Sums of squares for the quantum East model

Each site n ∈ ℤ has a spin ½, with Pauli matrices Xₙ, Yₙ, Zₙ, and

H = Σₙ [−Xₙ + ZₙXₙ₊₁ − 0.25 Zₙ].

Bound the ground-state energy per site, e, by writing H as a constant plus squares.

Bounds are rounded outwards (lower ones down, upper ones up), but values after ≈ are rounded to the nearest. Gaps come from the printed numbers.

Term by term, e ≥ −2.25. Anticommuting terms do better: (−X₁ + Z₁X₂)² = 2, which leaves −0.25Z₁, so e ≥ −0.25 − √2 ≥ −1.665.

A square A†A has a nonnegative mean, and a Pauli string's lies in [−1, 1]. Write ≃ for equality once summed over translates.
A = 4 − 3X₂ + Z₁X₂ + 2Z₂X₃ has A†A = 30 − 6Z₁ − 24X₂ + 8Z₁X₂ + 16Z₂X₃ ≃ 30 − 24X₁ − 6Z₁ + 24Z₁X₂.
The summand of H is then ≃ (1/24) A†A − 5/4, so e ≥ −5/4 ≈ −1.2500.

A better choice:
B = 10 − 2iY₁ − 7X₂ + Z₂ + 4Z₁X₂ + 4Z₂X₃ has B†B = 186 − 56Z₁ − 140X₂ + 20Z₂ + 8X₃ − 16X₁X₂ + 80Z₁X₂ + 80Z₂X₃ ≃ 186 − 132X₁ − 36Z₁ − 16X₁X₂ + 160Z₁X₂.
C = 7 − 6X₁ + 6iY₁ − 7Z₁ − 4X₂ + 4Z₁X₂ has C†C = 202 − 168X₁ − 58Z₁ − 112X₂ + 96X₁X₂ + 112Z₁X₂ ≃ 202 − 280X₁ − 58Z₁ + 96X₁X₂ + 112Z₁X₂.
The summand of H is then ≃ 0.0056 B†B + 0.00093 C†C − 1.22946 − 0.0004 X₁ + 0.00554 Z₁ + 0.00032 X₁X₂ − 0.00016 Z₁X₂, so e ≥ −1.22946 − 0.0004 − 0.00554 − 0.00032 − 0.00016 = −1.23588.

A better choice:
D = 4 − 4X₁ − Z₁ − 5X₂ + 5X₁X₂ has D†D = 83 − 82X₁ − 8Z₁ − 80X₂ + 80X₁X₂ + 10Z₁X₂ ≃ 83 − 162X₁ − 8Z₁ + 80X₁X₂ + 10Z₁X₂.
E = 9 − 3Z₁ − 8X₂ + X₁X₂ + 3Z₁X₂ + 5Z₂X₃ has E†E = 189 − 16X₁ − 102Z₁ − 162X₂ + 18X₁X₂ + 102Z₁X₂ + 90Z₂X₃ − 30Z₁Z₂X₃ ≃ 189 − 178X₁ − 102Z₁ + 18X₁X₂ + 192Z₁X₂ − 30Z₁Z₂X₃.
F = 11 − 8X₂X₃ + 6Z₂X₃ + 6Z₃X₄ + 2Z₁Z₂X₃ has F†F = 261 + 24Z₁ − 176X₂X₃ + 132Z₂X₃ + 132Z₃X₄ + 44Z₁Z₂X₃ ≃ 261 + 24Z₁ − 176X₁X₂ + 264Z₁X₂ + 44Z₁Z₂X₃.
The summand of H is then ≃ 0.0033 D†D + 0.00261 E†E + 0.00177 F†F − 1.22916 − 0.00082 X₁ + 0.00014 Z₁ + 0.00054 X₁X₂ − 0.0014 Z₁X₂ + 0.00042 Z₁Z₂X₃, so e ≥ −1.23248, after subtracting the sizes of the leftover strings.

Matrix-product states of bond dimension χ give e ≤ −1.218269 (χ = 2) and −1.218319 (χ = 4 to 32). From its unrounded means, the best has ⟨D†D⟩ = 0.42, ⟨E†E⟩ = 1.5 and ⟨F†F⟩ = 3.0. With their weights these contribute 0.0014 + 0.0039 + 0.0053 = 0.0106 to its excess of about 0.0142 over −1.23248, and the leftover strings the rest. The best product state found has −1.183684, which puts the correlation energy at about 0.034635. Gaps to −1.218319 below are fractions of that.

A semidefinite program finds the best squares built from all strings, of limited length, in a window of sites, with leftover terms of H bounded by their size:

most factors | most sites spanned | window | strings | e ≥ | gap | time
1 | 1 | 4 | 13 | −1.282 | 184% | 0.02 s
1 | 1 | 12 | 37 | −1.281 | 181% | 0.04 s
2 | 2 | 4 | 40 | −1.21869 | 1.1% | 0.04 s
2 | 2 | 10 | 112 | −1.218363 | 0.13% | 0.4 s
2 | 3 | 6 | 100 | −1.218329 | 0.029% | 0.2 s
3 | 3 | 4 | 112 | −1.21868 | 1.0% | 0.1 s
3 | 3 | 6 | 208 | −1.218324 | 0.014% | 3 s
2 | 3 | 10 | 184 | −1.218324 | 0.014% | 3 s

So −1.218324 ≤ e ≤ −1.218319. The lower bound comes from the row (2, 3, 10), by a separate certificate that is not printed.

uncertified mean | best row's optimum | trial state
Xₙ | 0.859 | 0.859
ZₙXₙ₊₁ | −0.470 | −0.470
Zₙ | −0.442 | −0.442
XₙXₙ₊₁ | 0.721 | 0.721
ZₙZₙ₊₁Xₙ₊₂ | 0.083 | 0.083